Young-diagram inequalities for an SU(4) strip with three sites, three triangles and one square per cell

For each n ∈ ℤ, the sites aₙ, bₙ and cₙ have four states (colours), P swaps two sites, and

H = Σₙ [P(aₙ, bₙ) + P(aₙ, cₙ) + P(cₙ, bₙ₊₁) + P(aₙ, bₙ₊₁) + P(bₙ, aₙ₊₁) + P(bₙ, cₙ₊₁) + P(cₙ, aₙ₊₂)].

Bound the ground-state energy per cell, e, in exact rationals.

Bounds are rounded outwards (lower ones down, upper ones up), but values after ≈ are rounded to the nearest. The gap and percentages come from the printed bounds.

Averaged over n, let x = ⟨P(aₙ, bₙ)⟩, y = ⟨P(aₙ, cₙ) + P(cₙ, bₙ₊₁)⟩/2, z = ⟨P(aₙ, bₙ₊₁)⟩, u = ⟨P(bₙ, aₙ₊₁)⟩ and v = ⟨P(bₙ, cₙ₊₁) + P(cₙ, aₙ₊₂)⟩/2, so that e = x + 2y + z + u + 2v. A block here is two groups of sites, with one coupling inside each and one between them. The sum P(A) of all swaps in a group equals Σ(column − row) over the boxes of its Young diagram, which has at most four rows and is written by row lengths. The swaps across are P(A; B) = P(A ∪ B) − P(A) − P(B), and α⊗β → γ gives the diagrams of A, B and A ∪ B. A block's lowest level, averaged over its images under the lattice's symmetries, is a linear inequality on the means, and a linear program combines these.

Single bonds give x ≥ −1, y ≥ −1, z ≥ −1, u ≥ −1 and v ≥ −1, so e ≥ −1 − 2 − 1 − 1 − 2 = −7. Such blocks of three or four gain nothing in x, y, z, u and v alone.

Blocks of five sites:
- P(a₁, c₁, a₂, a₃; b₂) is least for [211]⊗[1] → [2111], at −5 + 2 = −3, so x + y + z + u ≥ −3 (the last optimum had −4).
- P(a₁, a₂, a₃, c₃; b₂) is least for [211]⊗[1] → [2111], at −5 + 2 = −3, so x + z + u + v ≥ −3 (was −4).
- P(b₁, a₂, b₃, a₄; c₂) is least for [211]⊗[1] → [2111], at −5 + 2 = −3, so y + v ≥ −3/2 (was −2).
Then e = (1/2)(x + y + z + u) + (1/2)(x + z + u + v) + (3/2)(y + v) ≥ −3/2 − 3/2 − 9/4 = −21/4 = −5.25. An optimal point is x = −3/4, y = −3/4, z = −3/4, u = −3/4, v = −3/4.

Blocks of six sites:
- P(a₁, c₁, a₂, a₃, c₃; b₂) is least for [221]⊗[1] → [2211], at −5 + 2 = −3, tied with [311]⊗[1] → [3111], so x + y + z + u + v ≥ −3 (was −15/4).
Then e = (x + y + z + u + v) + (y + v) ≥ −3 − 3/2 = −9/2 = −4.5. An optimal point is x = −1/2, y = −1, z = −1, u = 0, v = −1/2.

All two-group blocks of up to six among nine consecutive sites (ordered a₁, b₁, c₁, a₂, …), with 16 unknowns, stay at −9/2.

From above, take products of antisymmetrized blocks. A swap is −1 inside one, and between blocks its mean is the chance of equal colours. Periods of 1, 2, 3 and 4 cells were searched.
- Single sites, repeated every cell: give colour 1 to a₁, colour 2 to b₁ and colour 3 to c₁. Then x = 0, y = 0, z = 0, u = 0 and v = 0, so e ≤ 0.
- Pairs, repeated every three cells: antisymmetrize a₁c₁ in colours {1, 2}, b₂a₃ in colours {3, 4}, c₂b₃ in colours {3, 4} and c₃a₅ in colours {1, 2}; give colour 3 to b₁. Then x = (2×0 + 1/2)/3 = 1/6, y = (−2×1 + 4×0)/6 = −1/3, z = (2×0 + 1/2)/3 = 1/6, u = (2×0 − 1)/3 = −1/3 and v = (1/2 + 4×0 − 1)/6 = −1/12, so e ≤ −5/6 ≈ −0.8333.
- Up to four sites, repeated every three cells: antisymmetrize b₁a₂c₂b₃ in a singlet and c₁b₂a₃c₃ in a singlet; give colour 1 to a₁. Then x = 1/4, y = (2×1/4 − 4×1)/6 = −7/12, z = (2×1/4 − 1)/3 = −1/6, u = (−2×1 + 1/4)/3 = −7/12 and v = (−3×1 + 3×1/4)/6 = −3/8, so e ≤ −29/12 ≈ −2.4167.

Numerically, weighted clusters of 8 sites certify e ≥ −5.849 (0.6 s for the best cluster tried), and a matrix-product state of bond dimension 32 certifies e ≤ −2.885 (22 s). The gap between the rational bounds −9/2 and −29/12 is 2.08, about 45% of the best upper bound's depth below the infinite-temperature energy of 1.75.

The matrix-product state has x = −0.061, y = −0.712, z = −0.221, u = −0.654 and v = −0.262 (uncertified).

With coupling J on the v bonds, e = x + 2y + z + u + 2Jv. The inequalities above give:

J | optimal x, y, z, u, v | e ≥
0 to 1/2 | −1/2, −1, −1, −1/2, 0 | −4
1/2 to 1 | −1/2, −1, −1, 0, −1/2 | −7/2 − J
1 to 4 | −1/2, −1/2, −1, 0, −1 | −5/2 − 2J